Three qubits on a triangle with XY exchange, and one mode with transverse coupling

With Pauli matrices X, Y, Z and an untruncated oscillator a, in units of a's quantum,
H = 0.25(X₁X₂ + Y₁Y₂ + X₁X₃ + Y₁Y₃ + X₂X₃ + Y₂Y₃) + a†a + 0.6(X₁ − X₃)(a + a†).
Bound the ground energy E from below, by sums of squares and by constraints on the ground state's moments.

Bounds are rounded outwards (lower ones down, upper ones up). Gaps and percentages come from the printed numbers, unless stated otherwise.

H is real and commutes with X₁X₂X₃, Y₁Y₂Y₃(−1)^(a†a) and the relabelling (3 → 1, 1 → 3, a → −a). A Ritz state with up to 16 quanta gives E ≤ −1.747418, which is S ≈ 1.25 below the uncoupled level at −0.500. Dropping the square A†A with A = 0.6(X₁ − X₃) + a leaves −0.72 + 0.25(X₁X₂ + Y₁Y₂ + Y₁Y₃ + X₂X₃ + Y₂Y₃) + 0.97X₁X₃, so E ≥ −1.9400, a gap of 0.15 S.

Any other squares A†A may be dropped too, if what remains acts on the qubits alone. Letting A combine a, a† and qubit operators of the same symmetry gives −1.8034, closing 71% of that gap. Further terms in A, the best pair first, with the runners-up in brackets:
Y₁Y₃a and Y₁Y₃a†: −1.7652, 91% closed (in their place, the pair with Z₁Z₃a would reach about −1.7658 and that with X₁X₃a −1.8031).

Pruned and rounded, such a certificate is H = R + Σ Qᵢⱼvᵢ†vⱼ, with Q positive semidefinite and given by its lower triangle:
v = (X₁ − X₃, i(Z₁Y₂ − Y₂Z₃), i(Y₁Z₃ − Z₁Y₃), X₁Y₂Y₃ − Y₁Y₂X₃, a, a†),
Q = [0.365; 0.044, 0.06; −0.032, −0.021, 0.015; 0.011, 0.057, −0.019, 0.059; 0.57, 0.027, −0.021, −0.026, 0.965; 0.03, 0.027, −0.021, 0.026, 0, 0.035].
Expanding reproduces H's terms with oscillators, here up to adjoints and relabelling:
X₁a: 0.57 + 0.03 = 0.6
a†a: 0.965 + 0.035 = 1
iZ₁Y₂a: −0.027 + 0.027 = 0
iY₁Z₃a: 0.021 − 0.021 = 0
X₁Y₂Y₃a: −0.026 + 0.026 = 0
What remains is R = −1.033 + 0.25(X₁X₂ + X₂X₃) + 0.06(Y₁Y₂ + Y₂Y₃) + 0.782X₁X₃ − 0.106Y₁Y₃ + 0.11Z₁Z₃, whose lowest eigenvalue gives E ≥ −1.823. This short version closes 61% of the first gap.

Allowing every A that is linear in the oscillator is the same as minimizing ⟨H⟩ over moments of degree 2 with all ⟨A†A⟩ ≥ 0, and gives −1.7652. An eigenstate also has ⟨[H, O]⟩ = 0, which that optimum violates. Of the most violated cases, these four gain most, with shares from unrounded bounds:
[H, X₁a] = −0.6 + 0.6X₁X₃ − X₁a − 0.5i(Z₁Y₂a + Z₁Y₃a) has the mean 0.047. Imposed alone, it closes 13% of what is left.
[H, X₁X₃a²] = 1.2(X₁a − X₃a) − 2X₁X₃a² − 0.5i(X₁Y₂Z₃a² + Z₁Y₂X₃a²) has the mean −0.030. Imposed alone, it closes under 1% of what is left.
[H, iY₁Z₃a] = −0.6(Y₁Y₃ + Z₁Z₃) − 0.5X₃a − iY₁Z₃a + 0.5(Y₁X₂Y₃a − Y₁Y₂X₃a − Z₁X₂Z₃a) − 1.2(Y₁Y₃a² + Y₁Y₃a†a + Z₁Z₃a² + Z₁Z₃a†a) has the mean 0.047. Imposed alone, it closes under 1% of what is left.
[H, X₁X₂a²] = −1.2X₂a + 1.2X₁X₂X₃a − 2X₁X₂a² − 0.5i(X₁Z₂Y₃a² + Z₁X₂Y₃a²) has the mean 0.0040. Imposed alone, it closes under 1% of what is left.
A ground state has ⟨O†[H, O]⟩ ≥ 0 as well, since O cannot lower its energy. One case limits the fourth moment:
O = a²: ⟨1.2(X₁a†²a − X₃a†²a) + 2a†²a²⟩ ≤ 0.

In the table O runs over the products whose commutator fits the degree, and ⟨Oᵢ†[H, Oⱼ]⟩ is a positive matrix.
constraints | moments | lower bound | gap/S | time
degree 2: squares | 29 | −1.7652 | 0.014 | 20 ms
and [H, O] | 29 | −1.7530 | 0.0045 | 20 ms
and O†[H, O] | 29 | −1.7490 | 0.0013 | 80 ms
degree 4: squares alone | 68 | −1.7652 | 0.014 | 80 ms
and O†[H, O] for O = a² | 68 | −1.7497 | 0.0018 | 50 ms
and [H, O] | 68 | −1.74793 | 4.1e-4 | 60 ms
and O†[H, O] | 68 | −1.747441* | 1.8e-5 | 0.6 s
*Proved, but the solver was too inaccurate to tell whether these constraints give more.
Squares of degree 4 alone gain nothing, as their quartic terms cannot cancel. The solver's residuals are bounded with the ground state's ‖aᵏψ‖ ≤ 1.2ᵏ, which follows from taking those powers for O. Maximizing ⟨H⟩ under the last row's constraints gives E ≤ −1.74715 with no trial state.

With ⟨H⟩ held below the Ritz bound, the sixth row encloses these moments of the equal mixture of ground states:
moment | first row's optimum (uncertified) | proved
⟨X₁X₂⟩ | −0.001 | [−0.0033, −0.0026]
⟨Y₁Y₂⟩ | −0.090 | [−0.119, −0.115]
⟨X₁X₃⟩ | −0.989 | [−0.9828, −0.9818]
⟨Y₁Y₃⟩ | −0.237 | [−0.152, −0.141]
⟨X₁a⟩ | −1.152 | [−1.146, −1.141]
⟨a²⟩ | 1.382 | [1.370, 1.375]
⟨a†a⟩ | 1.351 | [1.335, 1.343]